Concavity between exact solutions for a sextic potential in two dimensions

(a) A particle in two dimensions has H = −∇² + V with V = r⁶/4 + r⁴/2 − 19r²/4 (ħ²/2m = 1). E₀ is its lowest energy. Enclose E₀ using nearby potentials whose lowest states are known in closed form.
(b) A particle in two dimensions has H = −∇² + V with V = r⁶/4 + r⁴/2 − 23r²/4 (ħ²/2m = 1). E₀ is its lowest energy with angular momentum ℓ = 1. The rest is as in (a).
(c) A particle in two dimensions has H = −∇² + V with V = r⁶/4 + r⁴/2 − 27r²/4 (ħ²/2m = 1). E₀ is its lowest energy with angular momentum ℓ = 2. The rest is as in (a).

Bounds, including those on roots, are rounded outwards (lower ones down, upper ones up). Gaps and percentages come from the rounded numbers as printed.

(a) The ground state has no node, so work among radial states. Here ∇²ψ = ψ″ + ψ′/r, with weight r.

Let λ be the coefficient of r² in V, here −19/4. The lowest level E(λ) is a minimum of linear functions, so it is concave. With φ = e^(−r⁴/8 − r²/4),
  Hφ = [(λ + 7/4)r² + 1]φ
  H(r²φ) = [(λ + 15/4)r⁴ + 3r² − 4]φ
  H(r⁴φ) = [(λ + 23/4)r⁶ + 5r⁴ − 16r²]φ
  H(r⁶φ) = [(λ + 31/4)r⁸ + 7r⁶ − 36r⁴]φ
At λ = −2N − 7/4, H keeps polynomials of degree N in r², times φ. The N + 1 eigenfunctions so found have at most N nodes, so they are the lowest.

N = 0, λ = −7/4: E = 1.

N = 1, λ = −15/4: the matrix [[1, −4], [−2, 3]] has the characteristic polynomial (E + 1)(E − 5), with lowest root −1.

N = 2, λ = −23/4: the matrix [[1, −4, 0], [−4, 3, −16], [0, −2, 5]] has the characteristic polynomial E³ − 9E² − 25E + 97, with lowest root between −3.8812 and −3.8811.

N = 3, λ = −31/4: the matrix [[1, −4, 0, 0], [−6, 3, −16, 0], [0, −4, 5, −36], [0, 0, −2, 7]] has the characteristic polynomial (E − 7)(E³ − 9E² − 137E − 47), with lowest root between −7.7973 and −7.7972.

The chord from N = 1 to 2 lies under the curve, so E₀ ≥ (1/2)(−1) + (1/2)(−3.8812) ≥ −2.4406. The chord from N = 3 to 2, continued, lies over it: E₀ ≤ (3/2)(−3.8811) − (1/2)(−7.7973) ≤ −1.923. The chord from N = 0 to 1, continued, lies over it: E₀ ≤ (3/2)(−1) − (1/2)(1) ≤ −2.

A trial state does better. Take ψ = (1 + 4r²)φ with φ = e^(−r²), so that ψ′/φ = 6r − 8r³. Averaging over the normalized φ², ⟨rⁿ⁺²⟩/⟨rⁿ⟩ = (n + 2)/4, so ⟨r²⟩ = 1/2, ⟨r⁴⟩ = 1/2, ⟨r⁶⟩ = 3/4, ⟨r⁸⟩ = 3/2 and ⟨r¹⁰⟩ = 15/4. Then
  norm = ⟨16r⁴ + 8r² + 1⟩ = 8 + 4 + 1 = 13
  kinetic = ⟨64r⁶ − 96r⁴ + 36r²⟩ = 48 − 48 + 18 = 18
  potential = ⟨4r¹⁰ + 10r⁸ − 287r⁶/4 − 75r⁴/2 − 19r²/4⟩ = 15 + 15 − 861/16 − 75/4 − 19/8 = −719/16
and E₀ ≤ (18 − 719/16)/13 = −431/208 < −2.0721.

So −2.4406 ≤ E₀ ≤ −2.0721, a gap of 12% of the zero-point energy (3.19). Numerically (uncertified) E₀ ≈ −2.31395. On the same scale the lower bound misses it by 4.0%, and the upper bounds −1.9230, −2.0000 and −2.0721 by 12%, 9.8% and 7.6%.

(b) Writing ψ = re^(iθ)f(r) makes f a radial function in 4 dimensions, with ∇²f = f″ + 3f′/r and weight r³.

Let λ be the coefficient of r² in V, here −23/4. With φ = e^(−r⁴/8 − r²/4),
  Hφ = [(λ + 11/4)r² + 2]φ
  H(r²φ) = [(λ + 19/4)r⁴ + 4r² − 8]φ
  H(r⁴φ) = [(λ + 27/4)r⁶ + 6r⁴ − 24r²]φ
  H(r⁶φ) = [(λ + 35/4)r⁸ + 8r⁶ − 48r⁴]φ
At λ = −2N − 11/4, H keeps polynomials of degree N in r², times φ.

N = 0, λ = −11/4: E = 2.

N = 1, λ = −19/4: the matrix [[2, −8], [−2, 4]] has the characteristic polynomial E² − 6E − 8, with lowest root 3 − √17, between −1.1232 and −1.1231.

N = 2, λ = −27/4: the matrix [[2, −8, 0], [−4, 4, −24], [0, −2, 6]] has the characteristic polynomial E³ − 12E² − 36E + 240, with lowest root between −4.9684 and −4.9683.

N = 3, λ = −35/4: the matrix [[2, −8, 0, 0], [−6, 4, −24, 0], [0, −4, 6, −48], [0, 0, −2, 8]] has the characteristic polynomial E⁴ − 20E³ − 100E² + 1808E + 384, with lowest root between −9.6002 and −9.6001.

The chord from N = 1 to 2 lies under the curve, so E₀ ≥ (1/2)(−1.1232) + (1/2)(−4.9684) ≥ −3.0458. The chord from N = 3 to 2, continued, lies over it: E₀ ≤ (3/2)(−4.9683) − (1/2)(−9.6002) ≤ −2.6523. The chord from N = 0 to 1, continued, lies over it: E₀ ≤ (3/2)(−1.1231) − (1/2)(2) ≤ −2.6846.

A rough trial state does no better. Take f = φ = r² e^(−r²), so that f′/φ = 2/r − 2r. Averaging over the normalized φ², ⟨rⁿ⁺²⟩/⟨rⁿ⟩ = (n + 8)/4, so ⟨1/r²⟩ = 2/3, ⟨r²⟩ = 2, ⟨r⁴⟩ = 5 and ⟨r⁶⟩ = 15. Then
  kinetic = ⟨4r² − 8 + 4/r²⟩ = 8 − 8 + 8/3 = 8/3
  potential = ⟨r⁶/4 + r⁴/2 − 23r²/4⟩ = 15/4 + 5/2 − 23/2 = −21/4
and E₀ ≤ 8/3 − 21/4 = −31/12 < −2.5833.

So −3.0458 ≤ E₀ ≤ −2.6846, a gap of 7.8% of the height above the bottom of the well (4.62). Numerically (uncertified) E₀ ≈ −2.94940. On the same scale the lower bound misses it by 2.1%, and the upper bounds −2.6523, −2.6846 and −2.5833 by 6.4%, 5.7% and 7.9%.

(c) Writing ψ = r²e^(2iθ)f(r) makes f a radial function in 6 dimensions, with ∇²f = f″ + 5f′/r and weight r⁵.

Let λ be the coefficient of r² in V, here −27/4. With φ = e^(−r⁴/8 − r²/4),
  Hφ = [(λ + 15/4)r² + 3]φ
  H(r²φ) = [(λ + 23/4)r⁴ + 5r² − 12]φ
  H(r⁴φ) = [(λ + 31/4)r⁶ + 7r⁴ − 32r²]φ
  H(r⁶φ) = [(λ + 39/4)r⁸ + 9r⁶ − 60r⁴]φ
At λ = −2N − 15/4, H keeps polynomials of degree N in r², times φ.

N = 0, λ = −15/4: E = 3.

N = 1, λ = −23/4: the matrix [[3, −12], [−2, 5]] has the characteristic polynomial (E + 1)(E − 9), with lowest root −1.

N = 2, λ = −31/4: the matrix [[3, −12, 0], [−4, 5, −32], [0, −2, 7]] has the characteristic polynomial E³ − 15E² − 41E + 423, with lowest root between −5.6297 and −5.6296.

N = 3, λ = −39/4: the matrix [[3, −12, 0, 0], [−6, 5, −32, 0], [0, −4, 7, −60], [0, 0, −2, 9]] has the characteristic polynomial E⁴ − 24E³ − 114E² + 2904E − 207, with lowest root between −10.9249 and −10.9248.

The chord from N = 1 to 2 lies under the curve, so E₀ ≥ (1/2)(−1) + (1/2)(−5.6297) ≥ −3.3149. The chord from N = 3 to 2, continued, lies over it: E₀ ≤ (3/2)(−5.6296) − (1/2)(−10.9249) ≤ −2.9819. The chord from N = 0 to 1, continued, lies over it: E₀ ≤ (3/2)(−1) − (1/2)(3) ≤ −3.

A rough trial state does no better. Take f = φ = r⁴ e^(−3r²/2), so that f′/φ = 4/r − 3r. Averaging over the normalized φ², ⟨rⁿ⁺²⟩/⟨rⁿ⟩ = (n + 14)/6, so ⟨1/r²⟩ = 1/2, ⟨r²⟩ = 7/3, ⟨r⁴⟩ = 56/9 and ⟨r⁶⟩ = 56/3. Then
  kinetic = ⟨9r² − 24 + 16/r²⟩ = 21 − 24 + 8 = 5
  potential = ⟨r⁶/4 + r⁴/2 − 27r²/4⟩ = 14/3 + 28/9 − 63/4 = −287/36
and E₀ ≤ 5 − 287/36 = −107/36 < −2.9722.

So −3.3149 ≤ E₀ ≤ −3.0000, a gap of 4.7% of the height above the bottom of the well (6.63). Numerically (uncertified) E₀ ≈ −3.23294. On the same scale the lower bound misses it by 1.2%, and the upper bounds −2.9819, −3.0000 and −2.9722 by 3.8%, 3.5% and 3.9%.